Free energy of the Blume–Capel model on a two-dimensional net with coordination 4 and 5

The infinite net has sites A, B, C and D in each cell (x,y). The bonds are A–B, A–C, A–D, A–D(0,−1), B–C, B–C(1,0), B–D(1,0), B–D(0,−1), C–D and their translates, where a bare letter means cell 0. Each site has a spin σ = +1, 0 or −1. The Boltzmann weight has a factor (1/2)^(σᵢσⱼ) for each bond and (1/8)^(σᵢ²) for each site. Z sums these weights on a box of N sites with free boundaries. Bound p = lim (ln Z)/N, which is −βf per site.

Bounds are rounded outwards (lower ones down, upper ones up). Gaps and percentages come from the printed numbers.

Give the states +, 0, − independent probabilities (1/10, 4/5, 1/10) on every site. By Gibbs–Bogoliubov, p is at least any state's entropy plus its mean log weight, here 0.6390 + (1/5) ln(1/8), so p ≥ 0.2231.

Order the sites by y, then x, then letter, and write the weight as a product of one factor W per site, which depends on that site and on a few earlier ones, its shield. Summing over the last site turns its W into a number R(shield), and so on backwards, so each site multiplies Z by between min R and max R. Moving a positive factor from some sites in one W to their translates in another leaves p unchanged, and can make R more even. Each site is numbered 0, and its shield 1, 2, … is the first k of its list, but always includes those before the semicolon, with which it interacts.
A: D(0,−1); B(−1,0), D(1,−1), D(−1,0), D(2,−1), D(−2,0)
B: A, D(0,−1); B(−1,0), D(1,−1), D(2,−1), D(−1,0)
C: B, A, B(−1,0); D(−1,0), D(−2,0), D(1,−1)
D: C, A, B(−1,0); D(−1,0), B, D(−2,0)
Shield states are listed up to reversing all spins.

With nothing moved, only the sites that interact with site 0 matter.
A: W = (1/2)^(σ₀σ₁) · (1/8)^(σ₀²), so R(+) = 1/16 + 1 + 1/4 = 21/16, R(0) = 2×1/8 + 1 = 5/4.
B: W = (1/2)^(σ₀σ₁ + σ₀σ₂) · (1/8)^(σ₀²), so R(++) = 1/32 + 1 + 1/2 = 49/32, R(+0) = R(0+) = 1/16 + 1 + 1/4 = 21/16, R(+−) = R(00) = 2×1/8 + 1 = 5/4.
C: W = (1/2)^(σ₀σ₁ + σ₀σ₂ + σ₀σ₃) · (1/8)^(σ₀²), so R(+++) = 1/64 + 2 = 129/64, R(++0) = R(+0+) = R(0++) = 1/32 + 1 + 1/2 = 49/32, R(+0−) = R(+−0) = R(0+−) = R(000) = 2×1/8 + 1 = 5/4, and otherwise R = 21/16.
D: W = (1/2)^(σ₀σ₁ + σ₀σ₂ + σ₀σ₃) · (1/8)^(σ₀²), so R(+++) = 1/64 + 2 = 129/64, R(++0) = R(+0+) = R(0++) = 1/32 + 1 + 1/2 = 49/32, R(+0−) = R(+−0) = R(0+−) = R(000) = 2×1/8 + 1 = 5/4, and otherwise R = 21/16.
Hence 5/4 × 5/4 × 5/4 × 5/4 ≤ e^(4p) ≤ 21/16 × 49/32 × 129/64 × 129/64, and 0.223 ≤ p ≤ 0.525.

At k = 1, move factors from 1 of A to 0 of D; 2 of B to 0 of D; 1 of D to 0 of C; 1,2 of B to 0,1 of A; 1,2 of C to 0,1 of B; 1,2 of D to 0,2 of C and 1,3 of D to 0,3 of C.
A: W = (1/2)^(σ₀σ₁) · (1/8)^(σ₀²) · (22/23)^(σ₁²) · (13/12)^(σ₀σ₁), so R(+) = 0.0648 + 0.9565 + 0.2207 = 1.242, R(0) = 2×0.125 + 1 = 1.250.
B: W = (1/2)^(σ₀σ₁ + σ₀σ₂) · (1/8)^(σ₀²) · (18/19)^(σ₂²) · (12/13)^(σ₁σ₂) · (13/11)^(σ₀σ₁), so R(++) = 0.0323 + 0.8745 + 0.3700 ≈ 1.277, R(+0) = 0.0739 + 1 + 0.2115 ≈ 1.285, R(+−) = 0.15161 + 1.02632 + 0.10855 ≈ 1.286, R(0+) = 0.059 + 0.947 + 0.237 = 1.243, R(00) = 2×0.125 + 1 = 1.250.
C: W = (1/2)^(σ₀σ₁ + σ₀σ₂ + σ₀σ₃) · (1/8)^(σ₀²) · (18/17)^(σ₀²) · (11/13)^(σ₁σ₂) · (9/8)^(σ₀σ₂ + σ₀σ₃), so R(+++) = 1.572, R(++0) = 1.276, R(++−) = 0.056 + 0.846 + 0.224 = 1.126, R(+0+) = 1.508, R(+00) = 1.331, R(+0−) = 1.267, R(+−+) = 0.078 + 1.182 + 0.313 = 1.573, R(+−0) = 1.497, R(+−−) = 1.528, R(0++) = 1.460, R(0+0) = R(00+) = 1.310, R(0+−) = R(000) = 1.265.
D: W = (1/2)^(σ₀σ₁ + σ₀σ₂ + σ₀σ₃) · (1/8)^(σ₀²) · (23/22)^(σ₀²) · (19/18)^(σ₀²) · (17/18)^(σ₁²) · (8/9)^(σ₁σ₂ + σ₁σ₃), so R(+++) = 1.583, R(++0) = R(+0+) = 1.332, R(++−) = R(+00) = R(+−+) = 0.065 + 0.944 + 0.261 = 1.270, R(+0−) = R(+−0) = 1.356, R(+−−) = 0.3298 + 1.1953 + 0.0824 ≈ 1.608, R(0++) = 1.586, R(0+0) = R(00+) = 1.345, R(0+−) = R(000) = 1.276.
Hence, rounding outwards, 1.242 × 1.243 × 1.126 × 1.270 ≤ e^(4p) ≤ 1.250 × 1.287 × 1.573 × 1.608, and 0.197 ≤ p ≤ 0.351.

At k = 4, move factors from 2 of D to 0 of A; 1,2 of B to 0,1 of A; 2,3 of C to 0,2 of A; 1,2 of C to 0,1 of B; 1,3 of C to 0,3 of B; 2,3 of D to 0,2 of A; 1,2 of D to 0,2 of C and 1,3 of D to 0,3 of C.
A: W = (1/2)^(σ₀σ₁) · (1/8)^(σ₀²) · (19/18)^(σ₀²) · (10/9)^(σ₀σ₁ + σ₀σ₂) · (13/12)^(σ₀σ₂). The 41 sums run from R(00++) = 2×0.132 + 1 = 1.264 to R(+−++) = 0.061 + 1 + 0.286 = 1.347.
B: W = (1/2)^(σ₀σ₁ + σ₀σ₂) · (1/8)^(σ₀²) · (9/10)^(σ₁σ₂) · (11/10)^(σ₀σ₁ + σ₀σ₃). The 41 sums run from R(000+) = 2×0.125 + 1 = 1.250 to R(+−++) = 0.168 + 1.111 + 0.115 = 1.394.
C: W = (1/2)^(σ₀σ₁ + σ₀σ₂ + σ₀σ₃) · (1/8)^(σ₀²) · (12/13)^(σ₂σ₃) · (10/11)^(σ₁σ₂ + σ₁σ₃) · (10/9)^(σ₀σ₂ + σ₀σ₃). The 41 sums run from R(000+) = 2×0.125 + 1 = 1.250 to R(+−−+) = 0.226 + 1.117 + 0.086 = 1.429.
D: W = (1/2)^(σ₀σ₁ + σ₀σ₂ + σ₀σ₃) · (1/8)^(σ₀²) · (18/19)^(σ₂²) · (9/10)^(σ₁σ₂ + σ₁σ₃ + σ₂σ₃). The 41 sums run from R(0+0+) = 0.059 + 0.947 + 0.237 = 1.243 to R(++++) = 0.0108 + 2×0.6906 = 1.392.
Hence, rounding outwards, 1.263 × 1.250 × 1.250 × 1.243 ≤ e^(4p) ≤ 1.347 × 1.394 × 1.430 × 1.393, and 0.224 ≤ p ≤ 0.330.

Next, arbitrary moved factors are optimized for each side separately, the lower one by a local search. The upper bound is then the Markov entropy decomposition, which replaces the entropy per site by that of a site given its shield. Gaps are relative to Δ = p + 0.2877, the gain over uniformly random states, which is 0.533 at the midpoint of the best bounds.
k | shield states | p ≥ | p ≤ | gap/Δ | time
1 | 35 | 0.235 | 0.256 | 3.9% | 0.2 s
2 | 38 | 0.239 | 0.252 | 2.4% | 0.3 s
3 | 56 | 0.2432 | 0.2478 | 0.86% | 0.2 s
4 | 164 | 0.24535 | 0.24551 | 0.030% | 0.4 s
5 | 488 | 0.245407 | 0.245444 | 0.0069% | 0.9 s
6 | 1,460 | 0.245419 | 0.245431 | 0.0023% | 8 s

The Bethe approximation, 0.2493, lies 0.73% of Δ above the best upper bound. At k = 5, the upper bound is 0.525 with nothing moved, 0.3082 with one-site factors, 0.245575 with pairs and 0.245444 with triples, as with all factors.

The local distribution that attains the k = 6 upper bound has, uncertified, ⟨σᵢσⱼ⟩ = −0.031 and ⟨σᵢ²⟩ = 0.235, against 0 and 0.200 in the product state. With the weight (1/8)^(σᵢ²) changed to w^(σᵢ²), w = 25/202 gives p ≤ 0.243106 and w = 101/800 gives p ≤ 0.247777. As p is convex in ln w, with slope ⟨σᵢ²⟩, chords to p ≥ 0.245419 prove 0.2324 ≤ ⟨σᵢ²⟩ ≤ 0.2370, averaged over sites.